A particle in a decomino

· A · · ·
B C D E ·
F G H I J

A to J are unit squares. Bound the lowest eigenvalue λ of the continuum −∇² in the lettered region, with ψ = 0 on its walls. Which shared edges matter most to the lower bound?

Bounds are rounded outwards (lower ones down, upper ones up). Gaps, losses and percentages come from the printed bounds.

Enlarging the region lowers λ, so the enclosing 5×3 box gives λ ≥ π²(1/25 + 1/9) ≥ 1.491. Rounding it into a disc of the same area 10 also lowers it (Faber–Krahn), so λ ≥ 2.4048²π/10 ≥ 1.816. Along a wall-to-wall chord of length ℓ, the kinetic energy is at least π²/ℓ² per unit probability. Summed over the axis-parallel chords through a point, 1/ℓ² is 1/25 + 1/9 = 34/225 in G; 1/16 + 1/9 = 25/144 in C; 1/25 + 1/4 = 29/100 in F, H and I; 1/16 + 1/4 = 5/16 in B, D and E; 1/25 + 1 = 26/25 in J; 1/9 + 1 = 10/9 in A. So λ ≥ 34π²/225 ≥ 1.491.

The inscribed 4×2 rectangle BCDEFGHI gives λ ≤ 5π²/16 ≤ 3.085. A better trial state mixes the normalized ground states of two rectangles, each extended by zero: u₁ on BCDEFGHI (4×2, level 3.085) and u₂ on ACG (1×3, level 10.97). Where they overlap, (∫uᵢuⱼ, ∫∇uᵢ·∇uⱼ) is (0.469, 0.805) for u₁u₂. These are rounded to the safe side, and ψ = 10u₁ + u₂ has ∫ψ² ≥ 110.38 and ∫|∇ψ|² ≤ 335.57, so λ ≤ 3.041.

Hersch's method gives each shared edge its own number p, and adds p∫ψ² over that edge to the energy on one side and −p∫ψ² on the other, which changes nothing in total. Each square then separates into intervals with these Robin coefficients at their ends (∞ at walls), and λ is at least the lowest square's level. The table gives each interval's two coefficients and its ground state, with rounded constants and coordinates measured within the square, and adds up the exact levels, each rounded down.

square | x ends: ground state | y ends: ground state | level ≥
A | (∞, ∞): sin(πx) | (−2.69, ∞): sinh(2.66(1−y)) | 9.869 − 7.097 = 2.772
B | (∞, −1.05): sinh(0.389x) | (0.24, ∞): sin(1.71(1−y)) | −0.152 + 2.924 = 2.772
C | (1.05, 0.38): cos(1.10x − 0.76) | (0.15, 2.69): sin(1.25(1−y) + 0.44) | 1.203 + 1.571 = 2.774
D | (−0.38, 0.73): sin(0.255(1−x) + 0.34) | (0.12, ∞): sin(1.64(1−y)) | 0.064 + 2.701 = 2.765
E | (−0.73, ∞): sin(0.876(1−x)) | (−0.22, ∞): sin(1.42(1−y)) | 0.767 + 2.007 = 2.774
F | (∞, −0.71): sin(0.906x) | (∞, −0.24): sin(1.40y) | 0.821 + 1.963 = 2.784
G | (0.71, 0.05): cos(0.793x − 0.73) | (∞, −0.15): sin(1.47y) | 0.629 + 2.158 = 2.787
H | (−0.05, 0.78): cos(0.743x + 0.067) | (∞, −0.12): sin(1.49y) | 0.551 + 2.221 = 2.772
I | (−0.78, 2.69): sinh(0.340(1−x) + 0.13) | (∞, 0.22): sin(1.70y) | −0.116 + 2.888 = 2.772
J | (−2.69, ∞): sinh(2.66(1−x)) | (∞, ∞): sin(πy) | −7.097 + 9.869 = 2.772

Hence λ ≥ 2.765, set by D. Subdividing tightens this. Each row below uses the optimal p on its grid for the lower bound, and Rayleigh–Ritz with piecewise biquadratic functions for the upper one. Graded parts grow as 1:3:5:… from both ends.

parts per side | numbers p | functions | lower | upper | gap/upper | time
1 | 12 | 25 | 2.775 | 2.911 | 4.7% | 6 ms
2 equal | 64 | 129 | 2.803 | 2.885 | 2.8% | 10 ms
4 equal | 288 | 577 | 2.837 | 2.878 | 1.4% | 30 ms
8 equal | 1216 | 2433 | 2.856 | 2.875 | 0.66% | 0.1 s
8 graded | 1216 | 2433 | 2.8645 | 2.8727 | 0.29% | 0.1 s
16 graded | 4992 | 9985 | 2.8700 | 2.8724 | 0.084% | 0.8 s

The certificate's 2.765 closes 90% of the gap between Faber–Krahn's 1.816 and the upper bound 2.8724.

The undivided squares give 2.775 with optimal p. Here one edge at a time is held at p = 0, a plain Neumann cut, and the others are re-optimized.

edge | size of its best p | λ ≥ | loss
A–C | 2.69 | 2.257 | 0.518
B–C | 1.05 | 2.543 | 0.232
C–D | 0.37 | 2.699 | 0.076
H–I | 0.78 | 2.699 | 0.076
F–G | 0.71 | 2.704 | 0.071
D–E | 0.73 | 2.709 | 0.066
I–J | 2.69 | 2.717 | 0.058
C–G | 0.15 | 2.760 | 0.015
D–H | 0.12 | 2.767 | 0.008
B–F | 0.24 | 2.768 | 0.007
E–I | 0.22 | 2.770 | 0.005
G–H | 0.05 | 2.774 | 0.001